Choosing moments to bound the energy of an acyclic C₁₀H₁₂ non-Kekulé diradical in the Hubbard model

The molecule is C₁₀H₁₂, with the SMILES [CH2]C(=C)C=CC(=C)C([CH2])=C. Its 10 carbons, numbered in that order, have one π orbital each, and the nine bonds are 1–2–3, 4–5–6–7, 8–9, 2–4, 6–8 and 8–10. The Hamiltonian is H = −t Σ hᵢⱼ + U Σ nᵢ↑nᵢ↓, where hᵢⱼ = Σσ (c†ᵢσ cⱼσ + h.c.) hops along a bond. Here t = 1 and U = 3, so energies are in units of t.

E₀ is the lowest energy of this finite lattice model with 10 π electrons. Which of nine families of constraints raise a lower bound on it most?

Bounds are rounded outwards (lower ones down, upper ones up), and in the table of candidates, shares between 1.5% and 2% are rounded down. Unless stated otherwise, gaps and percentages come from the printed numbers.

The Hückel levels are ±2.107, ±1.772, ±1.086, ±0.493 and 0 (twice), so 10 free electrons leave an open shell, with two in the two orbitals at 0, at a total of −10.92. With the interaction, the best determinant found, with Sᶻ = 1, gives E₀ ≤ −5.2089, and a Lanczos vector of spin 1 over 63,504 determinants gives E₀ ≤ −5.9699. Their difference, 0.7610, serves as the correlation energy.

A ground state makes the matrix ⟨A†B⟩ positive semidefinite for A, B in any list of operators, and has ⟨A†(Σnᵢ − 10)⟩ = 0, so the least ⟨H⟩ under these conditions is a lower bound. The first list has 1, cᵢσ, nᵢ, nᵢ↑nᵢ↓, cᵢ↑cᵢ↓, the spins Sᵢ and their adjoints. Averaging over spin rotations, particle–hole conjugation and the four permutations of the atoms that preserve H leaves 144 unknown moments, and the bound is −10.9157, which up to rounding is no better than dropping the interaction. No state has the optimal moments found. They make atom 8 empty, single and double with probabilities p₀ = 0.000, p₁ = 1.000 and p₂ = 0.000, for which Cauchy–Schwarz limits √(⟨h₆₈⟩² + ⟨h₈₉⟩² + ⟨h₈,₁₀⟩²) to √(8p₁)(√p₀ + √p₂) = 0.00, yet they have √(0.697² + 1.323² + 1.323²) = 2.00.

At atom 2 the equations of motion are
  [c₂↑, H] = −c₁↑ − c₃↑ − c₄↑ + 3n₂↓c₂↑,
  [n₂↓c₂↑, H] = 3n₂↓c₂↑ − (n₂↓c₁↑ − S⁻₂c₁↓ + c†₁↓c₂↑c₂↓) − (n₂↓c₃↑ − S⁻₂c₃↓ + c†₃↓c₂↑c₂↓) − (n₂↓c₄↑ − S⁻₂c₄↓ + c†₄↓c₂↑c₂↓).
They suggest some of these nine candidates, each taken together with adjoints, spin-rotated images and i ↔ j:
- Hubbard operators: nᵢ↓cᵢ↑ on the 10 atoms
- bond hops: c†ᵢσ cⱼσ′ on the 9 bonds
- spin-dressed electrons: Sᶻᵢcⱼ↑ + S⁻ᵢcⱼ↓ on the 9 bonds
- pair-dressed holes: c†ⱼ↓cᵢ↑cᵢ↓ on the 9 bonds
- exchange operators: Sᵢ·Sⱼ on the 9 bonds
- spin twists: Sᵢ×Sⱼ on the 9 bonds
- distant spin dressings: Sᶻᵢcₖ↑ + S⁻ᵢcₖ↓ on the 11 pairs i, k two bonds apart
- distant pair dressings: c†ₖ↓cᵢ↑cᵢ↓ on the 11 pairs i, k two bonds apart
- three-site density matrices: ρ ⪰ 0 on the 11 connected triples

Each round tries every candidate left. The table gives the share of the remaining gap that it closes, and the best is kept. A row ends when its family is kept. We stop after six rounds. Figures for sets whose bounds aren't printed use unrounded values.

candidate | round 1 | round 2 | round 3 | round 4 | round 5 | round 6
Hubbard operators | 84% | 14% | 24% | 31%
bond hops | 84%
spin-dressed electrons | 0% | 29% | 59%
pair-dressed holes | 53% | 0.2% | 0% | 7% | 15% | 15%
exchange operators | 0% | 0% | 6% | 0.5% | 0.1% | 0.1%
spin twists | 0% | 0% | 28% | 1.8% | 0.1% | 4%
distant spin dressings | 0% | 0.3% | <0.1% | 14% | 35%
distant pair dressings | 0% | 0% | 0% | 6% | 5% | 4%
three-site density matrices | 73% | 38%

round | added | moments | largest block | seconds for the kept set | E₀ ≥ | gap/correlation energy
1 | bond hops | 271 | 16 | 0.1 | −6.7479 | 102%
2 | three-site density matrices | 533 | 16 | 0.5 | −6.4525 | 63%
3 | spin-dressed electrons | 589 | 22 | 0.6 | −6.1661 | 26%
4 | Hubbard operators | 636 | 30 | 0.7 | −6.1059 | 18%
5 | distant spin dressings | 863 | 46 | 1 | −6.0582 | 12%
6 | pair-dressed holes | 1065 | 60 | 1.4 | −6.0447 | 9.8%

The spin-dressed electrons work together with the bond hops: they raise the bound by under 0.001 in round 1, but by 0.224 in round 2. Once the bond hops are in, the gain from Hubbard operators falls from 4.160 to 0.109. Leaving one family out of the final set multiplies its gap by 1.05 (bond hops), 1.26 (three-site density matrices), 2.8 (spin-dressed electrons), 2.00 (Hubbard operators), 1.55 (distant spin dressings) and 1.18 (pair-dressed holes).

Here are some uncertified moments of the optima found, beside the symmetry-averaged trial state's. Some spin correlations are left out.

moment | round 1 | round 2 | round 6 | trial state
⟨n₁↑n₁↓⟩ | 0.081 | 0.077 | 0.075 | 0.077
⟨n₂↑n₂↓⟩ | 0.127 | 0.151 | 0.149 | 0.151
⟨n₄↑n₄↓⟩ | 0.114 | 0.117 | 0.125 | 0.128
⟨n₅↑n₅↓⟩ | 0.115 | 0.120 | 0.127 | 0.130
⟨n₆↑n₆↓⟩ | 0.126 | 0.144 | 0.146 | 0.147
⟨n₇↑n₇↓⟩ | 0.089 | 0.095 | 0.092 | 0.099
⟨n₈↑n₈↓⟩ | 0.127 | 0.153 | 0.149 | 0.149
⟨h₁₂⟩ | 1.127 | 1.090 | 1.074 | 1.092
⟨h₂₄⟩ | 0.940 | 0.900 | 0.790 | 0.734
⟨h₄₅⟩ | 1.249 | 1.342 | 1.341 | 1.377
⟨h₅₆⟩ | 0.982 | 0.921 | 0.830 | 0.773
⟨h₆₇⟩ | 1.233 | 1.305 | 1.301 | 1.362
⟨h₆₈⟩ | 0.874 | 0.829 | 0.704 | 0.657
⟨h₈₉⟩ | 1.148 | 1.127 | 1.102 | 1.110
⟨S₁·S₂⟩ | – | −0.321 | −0.296 | −0.304
⟨S₂·S₄⟩ | – | −0.219 | −0.150 | −0.122
⟨S₄·S₅⟩ | – | −0.442 | −0.421 | −0.429
⟨S₅·S₆⟩ | – | −0.226 | −0.166 | −0.136
⟨S₆·S₇⟩ | – | −0.405 | −0.408 | −0.430
⟨S₆·S₈⟩ | – | −0.170 | −0.110 | −0.092

With the multipliers checked in interval arithmetic, the families kept give −6.0447 ≤ E₀ ≤ −5.9699. For other values of U, here is the bracket with the first list and Hubbard operators, and the share of it that one more family closes.

U | 1 | 2 | 4 | 8 | 16
E₀ ≤ | −8.876 | −7.242 | −4.995 | −2.874 | −1.499
E₀ ≥ | −9.157 | −7.809 | −5.916 | −3.826 | −2.142
bond hops | 3% | 10% | 16% | 13% | 8%
spin-dressed electrons | 65% | 62% | 59% | 60% | 62%
pair-dressed holes | 12% | 10% | 8% | 6% | 2%
exchange operators | 0% | 0% | 0% | 0% | 0%
spin twists | 0% | 0% | 0% | 0% | 0%
distant spin dressings | 69% | 58% | 39% | 24% | 11%
distant pair dressings | 18% | 8% | 3% | 1% | 0.1%
three-site density matrices | 52% | 38% | 35% | 39% | 44%